Weighted cluster bounds for the symmetric periodic Anderson model on the square bilayer at n = 2

Spin-½ electrons move on an infinite two-dimensional lattice with sites A and B in each cell. Each site i also has a second orbital, labelled i′. Each cell's bonds, with the far end's cell offset in brackets, are of two types:
  α: A–A(1,0), B–B(1,0), A–A(0,1), B–B(0,1)
  β (between the layers): A–B
Each site has five bonds.

  H = −Σ_bonds t T_ij + Σ_sites [(U₂/2) q_i′² − v T_ii′],

with T_ij = Σ_σ (c†_iσ c_jσ + h.c.) and q_i = n_i − 1. Here t = 1, U₂ = 2 and v = 2. There are n = 2 electrons per site, or 4 per cell, and e is the ground-state energy per site. How well do clusters of 2 to 4 sites, and stars, bound e from below?

Bounds are rounded outwards (lower ones down, upper ones up), and levels are rounded down unless marked “about”. Unless stated otherwise, gaps and percentages come from the printed numbers.

Single bonds. Sharing each site's terms equally among its bonds writes H as a sum of two-site operators h.
  α, 4 per cell: h = −T_12 − 0.4(T_11′ + T_22′) + 0.2(q_1′² + q_2′²). With N = 0 to 8 electrons the lowest levels are 0.4, −0.2 − 0.4√2 ≥ −0.7657, −1.9279, −2.2288, −2.4044, −2.2288, −1.9279, −0.2 − 0.4√2 ≥ −0.7657 and 0.4.
  β, 1 per cell: the same h as α.
The minima add, so e ≥ [4 × (−2.4044) − 2.4044]/2 = −6.0110.

Stars. Give each site its own terms and half of each of its bonds. Its neighbours then enter through a single orbital 2, with hopping ½√(Σt²).
  Σt² = 5 × 1², so h = −√1.25 T_12 − 2 T_11′ + q_1′², with lowest levels 1, −1.7461, −4.0937, −4.1507, −4.0937, −1.7461 and 1 for N = 0 to 6.
So e ≥ 2 × (−4.1507)/2 = −4.1507.

Upper bounds come from trial states. Uncorrelated sites, filled at random so as to minimize just the on-site terms, have energy about −3.5311. A Hartree–Fock state with no appreciable local spins and about equal densities on all sites gives e ≤ −4.0424. Separate strips holding 3/5 of the bonds, in matrix-product states of bond dimension 50, give e ≤ −3.8772. A gap is the distance from a lower bound to −4.0424, relative to the energy −3.5311 + 4.0424 = 0.5113 gained over the uncorrelated sites.

Anderson's clusters. Averaging a ground state over the lattice's symmetries keeps its energy and gives equivalent terms equal means. All sites are equivalent. So if a cluster operator h has the same total coefficient, for each type of term, as one cell of H, then 2e = ⟨h⟩, which is at least the lowest level λ of h over all sectors of particle number and Sᶻ. Particle–hole symmetry makes a chemical potential unnecessary. A cluster's means refer to the lowest state of h, or to a mixture if there are several. The table gives the lower bound on e when each total is shared equally, and when the shares are optimized. Sites are named by position, so B10 is site B of cell (1,0).
row | sites | shape | bonds | largest sector | equal weights | optimized | gap | seconds
(a) | A00 B00 A01 | path | 1α 1β | 400 | −5.8414 | −5.3527 | 256% | 0.4
(b) | A00 B00 A01 B01 | 4-ring | 2α 2β | 4900 | −5.2803 | −5.2803 | 242% | 2
(c) | A00 B00 A01 A10 | star | 2α 1β | 4900 | −5.1679 | −4.6002 | 109% | 12
At equal size, optimized (c) beats (b) despite having fewer bonds. No row reaches the star bound.

Number the sites as listed, from 1. Row (a) has bonds α 13, β 12. In its certificate, h is the sum over rows of the coefficient times the average of the operators.
operators | equal share | mean at equal shares (uncertified) | optimized coefficient, rounded
T_ii′, total −4:
  T_11′ | 1/3 | 0.96 | −3.43
  T_22′ | 1/3 | 1.93 | 0
  T_33′ | 1/3 | 1.01 | −0.57
q_i′², total 2:
  q_1′² | 1/3 | 0.25 | 1.83
  q_2′² | 1/3 | 0.44 | 0
  q_3′² | 1/3 | 0.26 | 0.17
The terms that leave no choice add −4 T_13 − T_12.
With 0, 1, 2, … electrons the lowest levels are about 2.00, −3.85, −9.45, −10.28, −10.697, −10.707, −10.707, −10.707, −10.697, −10.28, −9.45, −3.85, 2.00. The proved minimum gives e ≥ −10.7070/2 = −5.3535. A separate certificate, not shown, has less rounded coefficients, and its own minimum over all particle numbers gives −5.3527. Equal weights let ⟨T_22′⟩ exceed ⟨T_11′⟩ by 0.97, and the optimum brings both to about 1.27.

Reweighting (a) gains 0.4887, or 27% of its gap at equal weights. By the unrounded bounds of separate runs, reweighting only T_ii′ gives 83% of that gain and only q_i′² gives 7%.

The gap 1.3103 of (a) splits among the terms of H by the difference of their uncertified means:
term | coefficient per site | mean in the bound | in the best trial state | part of the gap
T_ii′ | −2 | 1.2708 | 1.7884 | −1.035
T_ij on α bonds | −2 | 1.4567 | 0.3875 | 2.138
T_ij on β bonds | −0.5 | 0.4410 | 0.3813 | 0.030
q_i′² | 1 | 0.3228 | 0.5000 | 0.177

Result: −4.1507 ≤ e ≤ −4.0424, a gap of 21%. The lower bound comes from the stars, as worked above.